The ground-state spin of Cr₉ as a 9-site fragment of the face-centred cubic lattice

All 9 sites are Cr³⁺ (s = 3/2). H = Σ J Sᵢ·Sⱼ over 12 bonds (model values, cm⁻¹):
J = 12 on 1–3, 1–5, 2–4, 2–6, 3–7, 4–8, 5–7, 5–9, 6–8, 6–9, 7–9, 8–9
Without diagonalizing, which total spin from 1/2 to 27/2 has the least energy E(S)? M is the total Sᶻ.

Bounds are rounded outwards (lower ones down, upper ones up). Differences and the percentage come from the printed bounds.

Lieb–Mattis fails on the loop 5–7–9–5, with its 3 antiferromagnetic bonds. A best collinear state turns 3, 4, 5, 6 down and frustrates 7–9, 8–9, for an energy −324 + 2×54 = −216 and |M| = 3/2.

S(A) sums the spins on the sites A, and a ⊗ b → c gives the sizes of two spins and of their sum. In a coupled state Sᵢ acts as gᵢS(A) (projection theorem), with g = 1 at first. Joining A to B adds the energy K times the product S(A)·S(B), where K = Σ J gᵢgⱼ over the bonds between them:
  Align S(1,7) to 3: g = 1/2.
  Align S(2,8) to 3: g = 1/2.
  S(1,7) with S₃, 3 ⊗ 3/2 → 3/2: product (3.75 − 12 − 3.75)/2 = −6, K = 2×12×(1/2) = 12, energy −72; g scales by (12 − 6)/3.75 = 8/5 and −3/5.
  S(2,8) with S₄, 3 ⊗ 3/2 → 3/2: product (3.75 − 12 − 3.75)/2 = −6, K = 2×12×(1/2) = 12, energy −72; g scales by (12 − 6)/3.75 = 8/5 and −3/5.
  S(2,4,8) with S₆, 3/2 ⊗ 3/2 → 1: product (2 − 3.75 − 3.75)/2 = −2.75, K = 2×12×(4/5) = 19.2, energy −52.8; g scales by 1/2 and 1/2.
  S(2,4,6,8) with S₉, 1 ⊗ 3/2 → 1/2: product (0.75 − 2 − 3.75)/2 = −2.5, K = 12×(1/2) + 12×(2/5) = 10.8, energy −27; g scales by (2 − 2.5)/0.75 = −2/3 and 5/3.
  S(1,3,7) with S(2,4,6,8,9), 3/2 ⊗ 1/2 → 2: product (6 − 3.75 − 0.75)/2 = 0.75, K = 12×(4/5)×(5/3) = 16, energy 12; g scales by (3.75 + 0.75)/6 = 3/4 and 1/4.
  S(1,2,3,4,6,7,8,9) with S₅, 2 ⊗ 3/2 → 1/2: product (0.75 − 6 − 3.75)/2 = −4.5, K = 2×12×(3/5) + 12×(5/12) = 19.4, energy −87.3.
So min E ≤ −2×72 − 52.8 − 27 + 12 − 87.3 = −299.1, with S = 1/2. A matrix-product state certifies E(1/2) ≤ −310.7. Any sector with a lower bound above that is out.

Split H − 36M into solvable pieces, whose minima add up to a lower bound. M′ is a piece's own M:
  12 S₁·S₃ − 18M′ is least at 3/2 ⊗ 3/2 → 1: 12×(−2.75) − 18×1 = −51; likewise S₂·S₄
  12 S₁·S₅ − 18M′ is least at 3/2 ⊗ 3/2 → 1: 12×(−2.75) − 18×1 = −51; likewise S₂·S₆, S₃·S₇ and S₄·S₈
  6 S(5,7,9)² − 18M′ is least at spin 1/2: 6×0.75 − 18×(1/2) = −4.5; likewise S(6,8,9)²
The pieces' fields total 2×18 = 36 on every site. Subtract the squares' s(s+1) terms, 135. The sum is −2×51 − 4×51 − 2×4.5 − 135 = −450, so at M = S, E(S) ≥ −450 + 36S. That reaches −310.7 at S ≈ 3.87, and excludes S ≥ 9/2.

A moment bound minimizes ⟨H⟩ requiring only ⟨O†O⟩ ≥ 0 for spin polynomials O of a given degree (at degree 3, scalars and vectors on connected sites), and that S² acts as S(S+1) in the moments used. Optimality adds two facts about a sector's lowest state: ⟨[H, Sᵢ·Sⱼ×Sₖ]⟩ = 0, and ⟨[O, [H, O]]⟩ ≥ 0 for O = Σ c Sᵢ·Sⱼ. Certified bounds on E(S) (costs are for S = 1/2), with a dash where one wasn't run:
S | multiplets | degree 1 (9 moments, <0.1 s) ≥ | degree 2 (125, <0.1 s) ≥ | + optimality (125, 0.2 s) ≥ | + degree 3 (431, 0.5 s) ≥ | trial ≤
1/2 | 2400 | −391.39 | −316.13 | −315.33 | −312.88 | −310.70
3/2 | 4269 | −382.51 | −308.27 | −307.24 | −303.63 | −302.21
5/2 | 5256 | −367.51 | −292.13 | – | – | –
7/2 | 5300 | −346.51 | −268.36 | – | – | –
The spins not listed are already excluded.

Degree 1 removes none; degree 2 removes S = 3/2, 5/2 and 7/2. E(1/2) is enclosed to 2.18 cm⁻¹ (0.70% of 310.7). So the ground state has S = 1/2, and not the collinear 3/2. The lowest level of another spin lies between −303.63 + 310.7 = 7.07 and −302.21 + 312.88 = 10.67 cm⁻¹ higher.

Uncertified, symmetrized ⟨Sᵢ·Sⱼ⟩ at S = 1/2 in the last relaxation (trial state in brackets), for one bond of each symmetry class: −2.86 (−2.99) on 1–3, −2.91 (−2.77) on 1–5, −2.14 (−1.81) on 5–7, −1.11 (−1.30) on 5–9.